Slowest relaxation of collisions that conserve two charges

N particles react by
A + C ⇌ 2B, k = 9 forward, 2 back
A + E ⇌ B + D, k = 3 forward, 2 back
A + F ⇌ B + E, k = 6 forward, 1 back
A + F ⇌ C + D, k = 2 forward, 1 back
B + E ⇌ C + D, k = 1 forward, 3 back
B + F ⇌ C + E, k = 4 forward, 3 back
D + F ⇌ 2E, k = 4 forward, 1 back
at rates k·nn′/N, or k·n(n − 1)/N for like reactants. Bound the master equation's least nonzero decay rate Δ, over all compositions, as N → ∞.

All bounds are rounded outwards (lower ones down, upper ones up).

Write dp/dt = −Hp/N. Detailed balance holds at A:B:C:D:E:F = 1:3:2:1:2:1, so H is similar to a sum of positive terms hᵢⱼ, one for each pair of particles. It conserves n(B) + 2n(C) − 2n(D) − n(E) and n(B) + 2n(C) − n(D) + n(F). Two particles: H = [[9,−4], [−9,4]] on AC,BB; H = [[3,−2], [−3,2]] on AE,BD; H = [[8,−1,−1], [−6,2,−3], [−2,−1,4]] on AF,BE,CD; H = [[4,−3], [−4,3]] on BF,CE; H = [[4,−2], [−4,2]] on DF,EE; and H = 0 on any other pair. So a pair term has norm 13.

Upper bounds. The fractions obey a′ = −9ac − 3ae − 8af + 2b² + 2bd + be + cd, b′ = 18ac + 3ae + 6af − 4b² − 2bd − 2be − 4bf + 3cd + 3ce, c′ = −9ac + 2af + 2b² + be + 4bf − 4cd − 3ce, d′ = 3ae + 2af − 2bd + be − 4cd − 4df + e², e′ = −3ae + 6af + 2bd − 2be + 4bf + 3cd − 3ce + 8df − 2e², f′ = −8af + be − 4bf + cd + 3ce − 4df + e². Near an equilibrium, linear observables are eigenfunctions up to an error of order 1/√N, so each nonzero eigenvalue x of the linearized dynamics is at least Δ. Among the species present, its matrix is minus the Jacobian. For absent species it is instead minus the rate matrix of one such particle in that background, which counts as lost when a reaction leaves two of them. A search for equilibria with low x gave these examples. By composition A:B:C:D:E:F,
0:0:1:0:0:0 has [[9,0,0,0,0,0], [0,0,0,0,0,0], [0,0,0,0,0,0], [0,0,0,4,0,0], [0,0,0,0,3,0], [0,0,0,0,0,0]], x³(x − 3)(x − 4)(x − 9) = 0, so Δ ≤ 3.
0:0:0:1:0:0 has [[0,0,0,0,0,0], [0,2,0,0,0,0], [0,0,4,0,0,0], [0,0,0,0,0,0], [0,0,0,0,0,0], [0,0,0,0,0,4]], x³(x − 2)(x − 4)² = 0, so Δ ≤ 2.
1:0:0:6:0:0 has [[0,0,0,0,0,0], [0,12,0,0,−3,0], [0,0,33,0,0,−2], [0,0,0,0,0,0], [0,−12,0,0,3,0], [0,0,−6,0,0,32]]/7, x³(7x − 15)(7x − 29)(7x − 36) = 0, so Δ ≤ 15/7.
2:3:1:0:0:0 has [[9,−12,18,0,0,0], [−18,24,−36,0,0,0], [9,−12,18,0,0,0], [0,0,0,10,−9,−4], [0,0,0,−9,15,−24], [0,0,0,−1,−6,28]]/6, x³(2x − 17)(12x² − 106x + 207) = 0, so Δ ≤ (53 − 5√13)/12 ≤ 2.915.
0:0:0:36:12:1 has [[44,−84,−36,0,0,0], [−42,100,−144,0,0,0], [−2,−16,180,0,0,0], [0,0,0,4,−24,144], [0,0,0,−8,48,−288], [0,0,0,4,−24,144]]/49, x³(x − 4)(343x² − 2268x + 3488) = 0, so Δ ≤ 2.434.
72:18:1:1728:288:12 has [[969,−3816,−1080,−37,198,576], [−954,4224,−7344,33,−183,−360], [−15,−408,8424,4,−15,−216], [−888,3168,6912,88,−810,6768], [792,−2928,−4320,−135,1407,−14328], [96,−240,−2592,47,−597,7560]]/2119, so Δ ≤ 2.265.

Lower bounds. H² sums products of pair terms that coincide (≥ 0), share one particle (T) or are disjoint (R ≥ 0). If T + tR ≥ κH for n particles and some fixed t, averaging over the n-subsets of N particles gives T + tR(n − 3)/(N − 3) ≥ κH(N − 2)/(n − 2). For large N the left side is at most H², so Δ ≥ κ/(n − 2). For n = 3, κ is the least generalized eigenvalue away from the zero mode. On the classes of connected states on which H acts, leaving out repeated spectra:
AAC,ABB: H = [[18,−4], [−18,4]], T = [[162,−36], [−162,36]], κ = 9
AAE,ABD: H = [[6,−2], [−6,2]], T = [[18,−6], [−18,6]], κ = 3
AAF,ABE,ACD,BBD: H = [[16,−1,−1,0], [−12,5,−3,−4], [−4,−1,13,−4], [0,−3,−9,8]], T = [[128,−11,−17,8], [−132,24,6,−20], [−68,2,74,−28], [72,−15,−63,40]], 11κ³ − 185κ² + 923κ − 1383 = 0, κ = 2.853
ABC,BBB: H = [[9,−12], [−9,12]], T = [[72,−96], [−72,96]], κ = 8
ABF,ACE,BBE,BCD: H = [[12,−3,−2,−1], [−4,15,−4,−2], [−6,−9,8,−3], [−2,−3,−2,6]], T = [[70,−39,−8,3], [−52,126,−28,−16], [−24,−63,40,−6], [6,−24,−4,19]], 49κ³ − 812κ² + 4024κ − 5966 = 0, κ = 2.783
ACF,BBF,BCE,CCD: H = [[17,−4,−1,−2], [−9,12,−3,0], [−6,−8,5,−6], [−2,0,−1,8]], T = [[146,−56,1,−26], [−126,96,−21,36], [6,−56,27,−42], [−26,16,−7,32]], 9κ³ − 162κ² + 829κ − 1240 = 0, κ = 2.737
ADE,BDD: H = [[3,−4], [−3,4]], T = [[6,−8], [−6,8]], κ = 2
ADF,AEE,BDE,CDD: H = [[12,−2,−1,−2], [−4,8,−2,0], [−6,−6,4,−6], [−2,0,−1,8]], T = [[66,−22,−1,−16], [−44,42,−10,20], [−6,−30,17,−36], [−16,10,−6,32]], 28κ³ − 381κ² + 1572κ − 1994 = 0, κ = 2.542
AEF,BDF,BEE,CDE: H = [[11,−2,−2,−1], [−3,10,−2,−3], [−6,−4,6,−3], [−2,−4,−2,7]], T = [[54,−20,−10,3], [−30,64,−8,−21], [−30,−16,24,−9], [6,−28,−6,27]], 46κ³ − 653κ² + 2911κ − 4104 = 0, κ = 3.026
AFF,BEF,CDF,CEE: H = [[16,−1,−1,0], [−12,6,−3,−6], [−4,−1,8,−2], [0,−4,−4,8]], T = [[128,−12,−12,8], [−144,34,6,−36], [−48,2,34,−14], [64,−24,−28,42]], 36κ³ − 601κ² + 3008κ − 4688 = 0, κ = 3.363
BFF,CEF: H = [[8,−3], [−8,3]], T = [[32,−12], [−32,12]], κ = 4
So Δ ≥ 2.

Lower bounds on Δ as n grows. Knabe's version uses only the n-particle gap ε and the pair term's norm, and the other columns are κ/(n − 2):
n | largest matrix | gap ε of H ≥ | Knabe (ε − 13)/(n − 2) | t = 0 | t = 1 | t = 100 | seconds
3 | 4 | 7 | none | 2 | 2 | 2 | 0.1
4 | 8 | 9 | none | 2 | 2 | 2 | 0.2
5 | 10 | 11 | none | 2 | 2 | 2 | 0.3
7 | 20 | 15 | 2/5 | 2 | 2 | 2 | 0.8
10 | 47 | 21 | 1 | 2 | 2 | 2 | 3

So Δ = 2 exactly. A worst state (uncertified) at n = 10, t = 100 has mean composition 1:9:≈0:89:1:≈0%, against 0:0:0:100:0:0% for the best equilibrium above.